A two-dimensional donor with Rashba and Dresselhaus couplings

In effective atomic units, H = ½p² + 1.2σ_xp_y − 0.8σ_yp_x − 1/r, with Pauli matrices σ. The Rashba and Dresselhaus constants are 1 and 0.2, with x along [110]. Enclose E, the lowest level with J_z = L_z + σ_z/2 ≡ 1/2 mod 2, in the 2D continuum.

Bounds are rounded outwards (lower ones down, upper ones up). Gaps and percentages come from the printed numbers.

Without the attraction, H₀ has the lowest band ½p² − √((1.2p_y)² + (0.8p_x)²). Its minimum is at |p| = 1.2, where the energy is E₀ = −1.2²/2 = −0.72.

Absorbing the coupling into a matrix gauge field costs at most (0.64 + 1.44)/2, so the diamagnetic inequality gives E ≥ −2 − 1.04 = −3.04. Giving 0.31p² to the attraction puts its lowest level in this sector, n = 1/2, at −2/0.62. Then the band of H₀ − 0.31p² starts at −1.2²/0.76 = −36/19. Together, E ≥ −5.121. From above, the trial function e^(−λr) with n, m, spin = 1/2, 0, ↑ has ⟨H⟩ = 0.5λ² − 2λ, and λ = 2 gives E ≤ −2.

To prove E ≥ ε, show that H − ε has no negative eigenvalue. For a share t of the kinetic energy, write H − ε = [t(p² + λ²)/2 − 1/r] + W. The bracket is diagonal in the Sturmians, which are Coulomb functions with the common exponent λ and ⟨1/r⟩ = 1. Its entries are tλn − 1, with n = radial nodes + |m| + ½, so only the first few are negative. If W ≥ 0, then W ≥ WP(PWP)⁻¹PW for any projector P (Aronszajn), and with P on a few Sturmians that leaves a finite matrix. For one function φ, with w = ⟨s, Wφ⟩ on each Sturmian s, the determinant changes sign, so that one negative eigenvalue is lifted, if ⟨φ, Wφ⟩ + Σw²/(tλn − 1) < 0. Sturmians left out of a table have w = 0.

Take t = 0.54, λ = 2.5 and ε = −3.26. Then the band of H₀ − 0.27p² starts at −1.2²/0.92 = −36/23. That is at least ε + tλ²/2 = −1.5725, so W ≥ 0. For the single Sturmian φ with n, m, spin = 1/2, 0, ↑,
  Wφ = [0.575/r + 0.135 + 1.2σ_xp_y − 0.8σ_yp_x]φ.
The table has each operator's element between s and φ at λ = 1. By scaling, w is their sum with the weights 0.135/2.5 = 0.054, 1.2 and −0.8, plus 0.575 for s = φ.
s (n, m, spin) | overlap | σ_xp_y | σ_yp_x | w | tλn − 1 | w²/(tλn − 1)
1/2, 0, ↑ | 1/2 | 0 | 0 | 0.6020 | −0.325 | −1.115
3/2, 0, ↑ | −1/2 | 0 | 0 | −0.02700 | 1.025 | 7.1e-4
3/2, 1, ↓ | 0 | √2/4 | −√2/4 | 0.7071 | 1.025 | 0.4878
3/2, −1, ↓ | 0 | −√2/4 | −√2/4 | −0.1414 | 1.025 | 0.01951
The last column and ⟨φ, Wφ⟩ = 0.6020 add up to −0.0050 < 0. That lifts the bracket's only negative entry, so E ≥ −3.26.

A mixture φ = Σ c·s does better, at t = 0.62, λ = 1.8 and ε = −2.97. Then the band of H₀ − 0.31p² starts at −1.2²/0.76 = −36/19. That covers ε + tλ²/2 = −1.9656. With ⟨X⟩ for ⟨s, Xφ⟩ at λ = 1.8,
  w = ⟨s, Wφ⟩ = 0.684·n·c + 1.35⟨1⟩ + 1.2⟨σ_xp_y⟩ − 0.8⟨σ_yp_x⟩.
s (n, m, spin) | c | ⟨1⟩ | ⟨σ_xp_y⟩ | ⟨σ_yp_x⟩ | w | tλn − 1 | w²/(tλn − 1)
1/2, 0, ↑ | 20 | 4.722 | −2.121 | 1.414 | 9.538 | −0.442 | −205.8
3/2, 0, ↑ | 3 | −3.056 | −0.6124 | 0.6124 | −2.272 | 0.674 | 7.659
3/2, 1, ↓ | −5 | −3.686 | 7.071 | −7.071 | 4.036 | 0.674 | 24.17
3/2, −1, ↓ | 1 | 0.8333 | −7.071 | −7.071 | −0.6774 | 0.674 | 0.68
5/2, 0, ↑ | 0 | −1.667 | 2.121 | −1.414 | 1.426 | 1.79 | 1.1
5/2, 1, ↓ | −1 | 1.017 | 1.837 | −1.837 | 3.337 | 1.79 | 6.221
5/2, −1, ↓ | 0 | −0.4811 | −1.837 | −1.837 | −1.384 | 1.79 | 1.1
5/2, 2, ↑ | 0 | 0 | −4.330 | −4.330 | −1.732 | 1.79 | 1.676
5/2, −2, ↑ | 0 | 0 | −0.8660 | 0.8660 | −1.732 | 1.79 | 1.676
7/2, 0, ↑ | 0 | 0 | 0.6124 | −0.6124 | 1.225 | 2.906 | 0.52
7/2, 1, ↓ | 0 | 0.7857 | 0 | 0 | 1.061 | 2.906 | 0.39
7/2, 2, ↑ | 0 | 0 | −1.118 | −1.118 | −0.4472 | 2.906 | 0.069
Here Σ cw = 159.7 and the last column sums to −160.5. Their total is negative, so E ≥ −2.97.

Now P takes all Sturmians with n ≤ N. The upper bound is Rayleigh–Ritz's in the same shells, with its own λ, and both are checked in interval arithmetic.
N | functions | λ | t | lower | upper | gap/binding | seconds, given λ
1/2 | 1 | 2.6 | 0.52 | −3.26 | −2.00 | 0.57 | 0.008
3/2 | 4 | 2.4 | 0.51 | −2.964 | −2.880 | 0.038 | 0.007
5/2 | 9 | 2.4 | 0.509 | −2.9368 | −2.9284 | 0.0038 | 0.009
9/2 | 25 | 2.4 | 0.509 | −2.934469 | −2.934420 | 2.2e-5 | 0.01
13/2 | 49 | 2.4 | 0.5 | −2.93445691 | −2.93445663 | 1.3e-7 | 0.01
The binding energy obeys 2.21445663 ≤ E₀ − E ≤ 2.21445691, and relative gaps use its lower end. The earlier lower bounds fall short of the best upper one by 4.8% (diamagnetic inequality), 98.7% (shared kinetic energy), 15% (one-function projection) and 1.6% (mixture).

Perturbation theory from −2 adds −1.04 (|m| = 1) at second order. Its total, −3.040, is below the best lower bound by 4.8% of the binding energy.

Keeping only the lowest angular momenta, at N = 9/2 and the same λ, with t searched afresh:
max abs(m) | its weight in ψ at N = 13/2 (uncertified) | lower | upper
0 | 0.7912 | −3.25 | −1.99
1 | 0.2031 | −2.9441 | −2.915
2 | 0.0051 | −2.93506 | −2.9323
3 | 5.1e-4 | −2.934484 | −2.934377

The best Ritz function's moments (uncertified), with the first trial's in brackets, are ⟨1/r⟩ ≈ 4.13 (4.00), ⟨r⟩ ≈ 0.476 (0.500), ⟨σ_xp_y⟩ ≈ −1.07 (0) and ⟨σ_yp_x⟩ ≈ 0.561 (0).

Varying a factor on the coupling:
factor | E₀ | binding at least | at most
0.3 | −0.0648 | 2.0274 | 2.0275
0.7 | −0.3528 | 2.1254 | 2.1255
1 | −0.72 | 2.2144 | 2.2145
1.4 | −1.4112 | 2.3254 | 2.3255